Using the spin of an open shell in a 2-RDM bound: 9 electrons in 6 orbitals of the methylperoxyl radical with its O2–O3 bond stretched to 1.65 Å

The methylperoxyl radical (CH₃O₂, SMILES CO[O], with its heavy atoms numbered from the left), with its O2–O3 bond stretched from 1.30 to 1.65 Å. Its heavy atoms lie in the xy plane. We keep 9 electrons in 6 atom-centred combinations of ROHF/cc-pVDZ orbitals of the doublet, and freeze the other 16. They are 1 = sp(O2), 2 = p(O2→O3), 3 = p(O3→O2), 4 = pz(O2), 5 = p(O3), 6 = pz(O3).

H = Σ h_pq E_pq + ½ Σ (pq|rs)(E_pq E_rs − δ_qr E_ps), where E_pq = a_p†a_q + b_p†b_q, and a and b annihilate up and down electrons. Our bounds are for this finite model, defined by these rounded integrals, with h_pq = h_qp, (pq|rs) = (qp|rs) = (rs|pq) and all others zero. All energies are in millihartree.
h11 = −5060, h22 = −4903, h33 = −4600, h44 = −4598, h55 = −4300, h66 = −4339, h12 = −331, h13 = −50, h15 = 22, h23 = −162, h25 = 11, h35 = 25, h46 = −24
(11|11) = 909, (11|22) = 752, (11|33) = 334, (11|44) = 740, (11|55) = 292, (11|66) = 291, (22|22) = 872, (22|33) = 407, (22|44) = 735, (22|55) = 340, (22|66) = 341, (33|33) = 858, (33|44) = 340, (33|55) = 736, (33|66) = 749, (44|44) = 786, (44|55) = 295, (44|66) = 298, (55|55) = 802, (55|66) = 734, (66|66) = 830
(12|12) = 105, (13|13) = 3, (14|14) = 114, (15|15) = 1, (23|23) = 10, (24|24) = 46, (25|25) = 1, (26|26) = 1, (34|34) = 1, (35|35) = 48, (36|36) = 49, (46|46) = 1, (56|56) = 41
(11|12) = −11, (11|13) = 12, (11|15) = 3, (11|23) = −16, (11|25) = −6, (11|35) = −7, (11|46) = −4, (22|12) = 56, (22|13) = 8, (22|23) = −4, (22|46) = −1, (33|12) = 55, (33|13) = −23, (33|15) = 1, (33|23) = −2, (33|35) = −4, (33|46) = −3, (44|12) = 15, (44|13) = 9, (44|15) = 2, (44|23) = −10, (44|46) = −4, (55|12) = 42, (55|13) = −21, (55|15) = 3, (55|23) = −9, (55|25) = −1, (55|35) = −5, (55|46) = −6, (66|12) = 42, (66|13) = −22, (66|15) = 3, (66|23) = −9, (66|25) = −1, (66|35) = −4, (66|46) = −8
(12|13) = −8, (12|15) = −3, (12|23) = 10, (12|25) = −1, (12|35) = −3, (12|46) = 4, (13|23) = 1, (13|35) = −1, (14|16) = −2, (14|24) = 21, (14|26) = 4, (14|34) = 2, (14|36) = 6, (14|56) = −1, (15|23) = −1, (15|35) = −2, (16|24) = 1, (16|36) = −2, (23|46) = 2, (24|26) = 2, (24|36) = 6, (26|34) = 1, (26|36) = −1, (34|36) = 2, (45|56) = −1

How cheaply can we narrow the window on the energy E of the lowest doublet, and how much comes from its spin alone? The variational 2-RDM (two-electron reduced density matrix) lower bound, or bootstrap, is a semidefinite program. Its unknowns are the one- and two-body moments (expectation values), and it minimizes ⟨H⟩ under conditions that the true state meets. The moments that it finds, the minimizer, need not be those of any state. They can be taken real, and averaged over spin rotations and the changes of orbitals' signs that leave H unchanged. For an open shell, averaging over rotations makes the program smaller but the bound weaker. We start with the sum rules ⟨N⟩ = 9, ⟨E_pq N⟩ = 9⟨E_pq⟩ and ⟨S²⟩ = ¾, and with ⟨O†O⟩ ≥ 0 for every O that removes two electrons (the P condition), adds two (Q) or moves one (G). Our plan from the start is to take the state with Sz = S in place of the average over rotations. In the first step we compare that with some cheap conditions, and then we set a target for the gap. At each later step we try further conditions, going on to larger ones, up to a limit, if none gains much. We shortlist them by their results, and from that list keep the cheapest that meets the target, or else the cheapest that gains at least nine tenths as much as the best.

For orbital 1, say, α1 = a1†a1, β1 = b1†b1, α1′ = 1 − α1, n1 = E11, m1 = 2 − n1, q1 = n1 − 1, S1 is its spin, and s1 projects on single occupation. A configuration lists the number of electrons in each orbital. The upper bound comes from a trial state, here the lowest doublet eigenvector, at −24147.860. Its main configurations, with their weights rounded down, are 211221 66.7%, 202221 14.0%, 220221 11.0%, 220122 3.8%, 211122 3.4%, 121221 0.31%. Numbers are computed in floating point unless they are called proved. Proved bounds are rounded outwards. Unproved energies and gains can be off by 1 in their last digit, as we round them so that they add up. Working uses the printed numbers, an expectation value given without working uses the unrounded moments, and a 0 may be a small number rounded.

Step 1. P, Q and G give −24154.124, which leaves a gap of 6.264. We show a few of the moments, rounded, in units of 10⁻⁴. We mostly pick ones that differ a lot from the trial state's, or that a test below depends on.
moment | meaning | trial state | minimizer
m5 | holes in p(O3) | 22 | 105
q3 | excess electrons in p(O3→O2) | −19 | 65
S2·S3 | spin correlation of p(O2→O3) and p(O3→O2) | −5149 | −5235
S2·S6 | spin correlation of p(O2→O3) and pz(O3) | −801 | −1134
S3·S6 | spin correlation of p(O3→O2) and pz(O3) | 690 | 1068
E64 | an electron from pz(O2) to pz(O3) | 2308 | 2386
E35² | a pair from p(O3) to p(O3→O2) | −221 | −401
Against the trial state, the minimizer changes the terms of H that move no electrons by −9.37. Among the others, it saves most on moving an electron from pz(O2) to pz(O3) (−0.87), then a pair from p(O3) to p(O3→O2) (−0.87), then a pair from p(O3→O2) to pz(O3) (−0.62).

In this step we search separately for inequalities that involve the total spin, and reserve up to two numbered tests for them, even if other kinds of test promise more. To find the other numbered tests, we scan thousands of simple inequalities and equations at the minimizer, and pick a few that it breaks, favouring short ones with a large estimated gain. For contrast, we sometimes add one that it meets.

(1) Let T = S1 + S5, the spin of sp(O2) and p(O3), and R = S − T. They must couple to spin ½, so T·S = ½(S² + T² − R²) is 0 if T² = 0, and otherwise has these ranges: T² = ¾, −¼ to ¾; T² = 2, −½ to 1. So T² − T·S ≥ 0.
⟨T·R⟩ = ⟨S1·S2 + S1·S3 + S1·S4 + S1·S6 + S2·S5 + S3·S5 + S4·S5 + S5·S6⟩ = −13 + (−16) + 1 + (−2) + (−6) + 5 + 10 + 1 = −20
With T·S = T² + T·R, ⟨T² − T·S⟩ = ⟨−T·R⟩ = 20, so it holds. The trial state gives 39.

Erdahl's T1 condition is ⟨O†O + OO†⟩ ≥ 0 for any sum O of products of three annihilators. The three-body terms cancel.
(2) This tests the spins and occupations of p(O2→O3), p(O3→O2) and pz(O3) with the T1 operators u = a2a3b6, v = a2b3a6 and w = b2a3a6, writing (u,v) for ⟨u†v + vu†⟩.
(u,u) = ⟨α2α3β6 + α2′α3′β6′⟩ = ⟨¼ + ¼ q2q3 + ¼ q2q6 + ¼ q3q6 + ⅓ S2·S3 − ⅓ S2·S6 − ⅓ S3·S6⟩ = 103
(v,v) = ⟨α2β3α6 + α2′β3′α6′⟩ = ⟨¼ + ¼ q2q3 + ¼ q2q6 + ¼ q3q6 − ⅓ S2·S3 + ⅓ S2·S6 − ⅓ S3·S6⟩ = 2837
(w,w) = ⟨β2α3α6 + β2′α3′α6′⟩ = ⟨¼ + ¼ q2q3 + ¼ q2q6 + ¼ q3q6 − ⅓ S2·S3 − ⅓ S2·S6 + ⅓ S3·S6⟩ = 4305
(u,v) = ⟨−a3†b6†b3a6⟩ = ⟨⅔ S3·S6⟩ = 712
(u,w) = ⟨−a2†b6†b2a6⟩ = ⟨⅔ S2·S6⟩ = −756
(v,w) = ⟨−a2†b3†b2a3⟩ = ⟨⅔ S2·S3⟩ = −3490
For O = 3u − 2v − w, (O,O) = 9(103) + 4(2837) + 4305 − 12(712) − 6(−756) + 4(−3490) = −1388, which is impossible. The trial state gives 894.

(3) W = 5 S2·S3 − 3 S3·S6 vanishes unless p(O3→O2) has an unpaired electron. If only orbital 2 has one too, W ≥ −15/4, and if only 6 has, W ≥ −¾. If both have, W is ½ in the quartet and −4 or 3 in the doublets. So W ≥ −4 s3.
⟨4 s3 + 5 S2·S3 − 3 S3·S6⟩ = 4(7120) + 5(−5235) − 3(1068) = −899, which is impossible. The trial state gives 381.

T2 is like T1, but for products of a creator followed by two annihilators. Braces limit O to some orbitals. Three sets in braces give the orbitals for each of O's three factors. We can ask that a few orbitals have a positive reduced density matrix, with only the electron numbers and spins that the other orbitals can complete. Its higher moments are new unknowns, shared with any other condition on those orbitals.
A condition's cost is its number of Lagrange multipliers: one for an equation or inequality, and r(r + 1)/2 for each spin block with r rows, which makes 2034 for P, Q and G. Its least eigenvalue is that of its matrix at the current minimizer, in the moments' units, with a row for each distinct product of operators. Its gain is the rise in the bound when we add it and solve again. A density matrix has a row for each allowed state. Higher moments are chosen to make the least eigenvalue as large as possible, even where kept conditions share them.
Instead of averaging over rotations, we can take the member |ψ⟩ of the multiplet with Sz = S. Its up and down moments are then separate unknowns, the sum rules say that N↑ − 5, N↓ − 4 and S₊ = Σ a_p†b_p annihilate it, and each block has one change in Sz instead of one spin.
To search for good orbitals for a type of condition, we estimate the gains of many choices, solve with up to three of the most promising, and list the best. Other candidates may just take the orbitals of a numbered test. In all we solve with 11 conditions, and list 8.
condition | cost | least eigenvalue | gain
T1 on {2,3,6} | 37 | −101 | 0.388
T2 on {4,6}†{2,3}{2,3} | 39 | −178 | 2.137
density matrix of {2,3,6} | 70 | −32 | 3.972
(3) for every choice of orbitals | 120 | – | 1.011
(2) for every choice of orbitals | 120 | – | 0.342
T1 on {2,3,4,6} | 220 | −120 | 0.690
density matrix of {2,3,4,6} | 297 | −20 | 4.644
P, Q and G for Sz = S | 5772 | – | 4.905
Taking Sz = S gains most in this table, but we put a low cap on the others' cost. Adding all of T1 instead would gain 1.496 at a cost of 2695. As planned, we take Sz = S from now on, and the gap falls to 1.359. We set a target of 0.1.

Step 2.
moment | meaning | trial state | minimizer
s6 | pz(O3) singly occupied | 9245 | 9102
q2q6 | excess electrons in p(O2→O3) times excess electrons in pz(O3) | 370 | 461
α4 − β4 | spin density of pz(O2) | 755 | 882
α6 − β6 | spin density of pz(O3) | 9084 | 8939
E64 | an electron from pz(O2) to pz(O3) | 2308 | 2426

The negative eigenvalues of the whole T1 matrix, over spin orbitals, add up to −63 in those units, with most weight on products of the orbitals 224 (42%), 336 (13%), 223 (10%) and 233 (10%). Those of T2 add up to −1033, led by 3†24 (6%), 2†36 (6%), 2†56 (6%) and 2†23 (4%).

(4) In a doublet, the spins of p(O2→O3) and p(O3→O2) are correlated equally along every axis, since 3 S2z S3z − S2·S3 has spin 2, which can't couple ½ to ½.
⟨3 S2z S3z − S2·S3⟩ = ⟨½ α2α3 − ½ β2α3 − ½ α2β3 + a2†b3†b2a3 + ½ β2β3⟩ = ½(154) − ½(4018) − ½(3050) + 3426 + ½(51) = −5.5, which is impossible.

(5) X = β2 + β3 − α6 takes integer values, so X(X − 1) ≥ 0.
⟨½X(X − 1)⟩ = ⟨α6 + β2β3 − β2α6 − β3α6⟩ = 9915 + 51 − 5518 − 4456 = −8, which is impossible. The trial state gives 2.2.

Spin-resolved P, Q and G count only the part of O|ψ⟩ whose spin equals its Sz = M ≥ 0. With O′ = [S₊, O] and O″ = [S₊, O′], its squared norm is ⟨O†O⟩ − ⟨O′†O′⟩/(2M + 2) + ⟨O″†O″⟩/(2(2M + 2)(2M + 3)). The quadrupole sum rules say that all two-body operators of spin 2 have zero expectation in a doublet.
We solve with 13 conditions, and list 10.
condition | cost | least eigenvalue | gain
(5) for every choice of orbitals | 60 | – | 0.047
density matrix of {2,3,6} | 100 | – | 0.193
density matrix of {2,3,4} | 100 | – | 0.441
T2 on {4,5} | 116 | −4.7 | 0.010
quadrupole sum rules | 120 | – | 0.183
T2 on {2,3}†{4}{1,2,3} | 384 | −24 | 0.299
T1 on {1,2,3,4} | 620 | −15 | 0.103
spin-resolved P | 786 | 16 | 0.000
spin-resolved Q | 786 | 0 | 0.000
spin-resolved G | 3294 | −15 | 0.116
We keep the density matrix of {2,3,4}, and the gap falls to 0.918.

Step 3.
moment | meaning | trial state | minimizer
m5 | holes in p(O3) | 22 | 75
s6 | pz(O3) singly occupied | 9245 | 9150
α4 − β4 | spin density of pz(O2) | 755 | 835
α6 − β6 | spin density of pz(O3) | 9084 | 8983
E64 | an electron from pz(O2) to pz(O3) | 2308 | 2369

The negative eigenvalues of T1 add up to −54, led by 224 (32%), 223 (13%), 334 (11%) and 233 (10%). Those of T2 add up to −971, led by 2†56 (6%), 6†23 (5%), 5†24 (4%) and 2†23 (3%).

(6) In a doublet, the spins of p(O3→O2) and pz(O2) are correlated equally along every axis, since S3·S4 − 3 S3z S4z has spin 2, which can't couple ½ to ½.
⟨S3·S4 − 3 S3z S4z⟩ = ⟨½ α3α4′ − ½ β3α4′ − ½ α3β4′ − a3†b4†b3a4 + ½ β3β4′⟩ = ½(7) − ½(3) − ½(249) − (−2) + ½(223) = −9, which is impossible.

We solve with 18 conditions, and list 11.
condition | cost | least eigenvalue | gain
density matrix of {4,5,6} | 100 | – | 0.072
quadrupole sum rules | 120 | – | 0.145
T1 on {1,2,3,4} | 620 | −5.9 | 0.033
spin-resolved P | 786 | 15 | 0.000
spin-resolved Q | 786 | 0 | 0.000
T2 on {2,3,6}†{3}{2,5,6} | 846 | −10 | 0.042
T1 on {1,2,3}{1,2,3}{2,3,4,6} | 1178 | −13 | 0.122
T2 on {2,3,6} | 1422 | −10 | 0.041
T1 on {1,2,3,4,6} | 2660 | −14 | 0.129
spin-resolved G | 3294 | −12 | 0.078
T2 on {1,2,5}†{4,6}{2,3,5} | 3312 | −21 | 0.265
We keep T2 on {1,2,5}†{4,6}{2,3,5}, and the gap falls to 0.653.

Step 4.
moment | meaning | trial state | minimizer
m5 | holes in p(O3) | 22 | 60
s6 | pz(O3) singly occupied | 9245 | 9166
α4 − β4 | spin density of pz(O2) | 755 | 814
α6 − β6 | spin density of pz(O3) | 9084 | 8991
E21 | an electron from sp(O2) to p(O2→O3) | 238 | 271
Against the trial state, the minimizer changes the terms of H that move no electrons by −0.52. Among the others, it saves most on moving an electron from sp(O2) to p(O2→O3) (−0.66), then an electron from pz(O2) to pz(O3) (−0.51).

The negative eigenvalues of T1 add up to −27, led by 224 (46%), 223 (8%), 336 (7%) and 234 (7%). Those of T2 add up to −379, led by 3†24 (6%), 2†36 (5%), 6†23 (4%) and 3†22 (4%).

(7) In a doublet, the spins of pz(O2) and pz(O3) are correlated equally along every axis, since 3 S4z S6z − S4·S6 has spin 2, which can't couple ½ to ½.
⟨3 S4z S6z − S4·S6⟩ = ⟨−½ α4′α6 + ½ β4′α6 + ½ α4′β6 + a4†b6†b4a6 − ½ β4′β6⟩ = −½(6) + ½(807) + ½(1) + 2 − ½(818) = −6, which is impossible.

We solve with 13 conditions, and list 10.
condition | cost | least eigenvalue | gain
density matrix of {2,4,6} | 100 | – | 0.054
T2 on {4,6} | 116 | −0.85 | 0.001
quadrupole sum rules | 120 | – | 0.161
density matrices of {2,3,6}, {2,4,6}, {3,4,6} and {4,5,6} | 400 | – | 0.086
T1 on {1,2,3,4} | 620 | −3.8 | 0.012
spin-resolved Q | 786 | 0 | 0.000
spin-resolved P | 786 | 11 | 0.000
spin-resolved G | 3294 | −7.5 | 0.081
T2 on {2,3,4}†{2,3,4}{1,2,3,6} | 8412 | −8.9 | 0.183
all of T1 | 8610 | −16 | 0.187
We keep T2 on {2,3,4}†{2,3,4}{1,2,3,6}, and the gap falls to 0.470.

Step 5. The unit is now 10⁻⁵.
moment | meaning | trial state | minimizer
m5 | holes in p(O3) | 216 | 669
s6 | pz(O3) singly occupied | 92450 | 91670
α4 − β4 | spin density of pz(O2) | 7546 | 7979
α6 − β6 | spin density of pz(O3) | 90838 | 89879
E64 | an electron from pz(O2) to pz(O3) | 23081 | 23440

The negative eigenvalues of T1 add up to −159, led by 224 (44%), 223 (18%), 233 (8%) and 234 (6%). Those of T2 add up to −3197, led by 6†23 (5%), 2†36 (5%), 2†23 (4%) and 3†23 (4%).

(8) In a doublet, the spins of p(O3) and pz(O3) are correlated equally along every axis, since S5·S6 − 3 S5z S6z has spin 2, which can't couple ½ to ½.
⟨S5·S6 − 3 S5z S6z⟩ = ⟨½ α5′α6 − ½ β5′α6 − ½ α5′β6 − a5†b6†b5a6 + ½ β5′β6⟩ = ½(175) − ½(487) − ½(137) − (−5) + ½(407) = −16, which is impossible.

(9) This tests the amplitude for moving two electrons from p(O2→O3) and pz(O2) to sp(O2) and pz(O3) with the T2 operators u = a6†b4b6, v = a4†b4b6, w = a2†b1b6 and x = a2†b2b4.
(u,u) = ⟨β4α6′β6 + β4′α6β6′⟩ = ⟨β6 + β4′α6 − β4′β6 − α6β6⟩ = 784
(v,v) = ⟨α4′β4β6 + α4β4′β6′⟩ = ⟨β4′ − α4′β4′ + α4′β6 − β4′β6⟩ = 24
(w,w) = ⟨β1α2′β6 + β1′α2β6′⟩ = ⟨β6 + β1′α2 − β1′β6 − α2β6⟩ = 2312
(x,x) = ⟨α2′β2β4 + α2β2′β4′⟩ = ⟨β2 − α2β2 + α2β4′ − β2β4′⟩ = 39638
(u,v) = ⟨a6†a4β4′ − a6†a4β6⟩ = −65
(u,w) = ⟨−a6†b1†b4a2⟩ = −357
(u,x) = ⟨a2†b6†b2a6⟩ = 5367
(v,w) = ⟨−a2†b4†b1a4⟩ = 71
(v,x) = ⟨a2†b6†b2a4⟩ = −123
(w,x) = ⟨b1†b6†b4b2⟩ = 276
For O = 7u + 5v + w − x, (O,O) = 49(784) + 25(24) + 2312 + 39638 + 70(−65) + 14(−357) − 14(5367) + 10(71) − 10(−123) − 2(276) = −2332, which is impossible. The trial state gives 1600. Mixing in 2332/3932 ≈ 59% of the trial state would repair it, so alone it can close at most that much of the gap.

We solve with 11 conditions, and list 9.
condition | cost | least eigenvalue | gain
(9) alone | 1 | – | 0.016
density matrix of {2,4,6} | 100 | – | 0.052
quadrupole sum rules | 120 | – | 0.206
spin-resolved Q | 786 | 0 | 0.000
spin-resolved P | 786 | 134 | 0.000
spin-resolved G | 3294 | −105 | 0.096
T2 on {1,2,3,6}†{2,3,6}{2,4,6} | 7080 | −56 | 0.074
T2 on {1,2,4,6} | 8432 | −58 | 0.046
all of T1 | 8610 | −93 | 0.082
The last addition has raised the gain of the quadrupole sum rules from 0.161 to 0.206. We keep the quadrupole sum rules, and the gap falls to 0.264.

Step 6. The unit is now 10⁻⁴.
moment | meaning | trial state | minimizer
m5 | holes in p(O3) | 22 | 45
s6 | pz(O3) singly occupied | 9245 | 9201
α4 − β4 | spin density of pz(O2) | 755 | 780
α6 − β6 | spin density of pz(O3) | 9084 | 9027
E64 | an electron from pz(O2) to pz(O3) | 2308 | 2332

The negative eigenvalues of T1 add up to −5, led by 224 (53%), 334 (10%), 336 (9%) and 234 (9%). Those of T2 add up to −122, led by 3†24 (5%), 2†36 (5%), 3†22 (5%) and 2†23 (4%).

We solve with 9 conditions, and list 6.
condition | cost | least eigenvalue | gain
density matrix of {1,2,3} | 100 | – | 0.004
spin-resolved P | 786 | 11 | 0.000
spin-resolved Q | 786 | 0 | 0.000
T1 on {1,2,3,4,6} | 2660 | −1.2 | 0.002
spin-resolved G | 3294 | −1.6 | 0.044
T2 on {1,2,3,5}†{4,6}{1,2,3} | 5856 | −4.2 | 0.128
We keep T2 on {1,2,3,5}†{4,6}{1,2,3}, and the gap falls to 0.136.

We stop here, at our limit of six steps.

T2′ extends T2 by letting each of its two squares add its own single annihilators, on any of the same orbitals, to O.
The bound falls short of the target. All three spin-resolved conditions and the quadrupole sum rules, in place of our additions, would leave 1.162. Leaving out each addition in turn would lose 0.002, 0.281, 0.000, 0.109 and 0.128. For comparison, P, Q and G for Sz = S would leave 0.844 with all of T1 at a cost of 8610, or 0.000 with all of T2′ at a cost of 109632.

For the conditions that we kept, the Lagrange multipliers write H as a constant plus terms with nonnegative expectation values (a sum-of-squares certificate, too long to print). Rounding them and the trial state, checking in exact arithmetic and rounding the result outwards proves −24147.997 ≤ E ≤ −24147.860.
Evaluating the certificate in the trial state shows where the remaining gap is, rounded so as to add up: 0.017 in Q, 0.104 in G, 0.001 in the density matrix of {2,3,4}, 0.002 in T2 on {1,2,5}†{4,6}{2,3,5} and 0.012 in T2 on {1,2,3,5}†{4,6}{1,2,3}. The other conditions have under 0.001 each.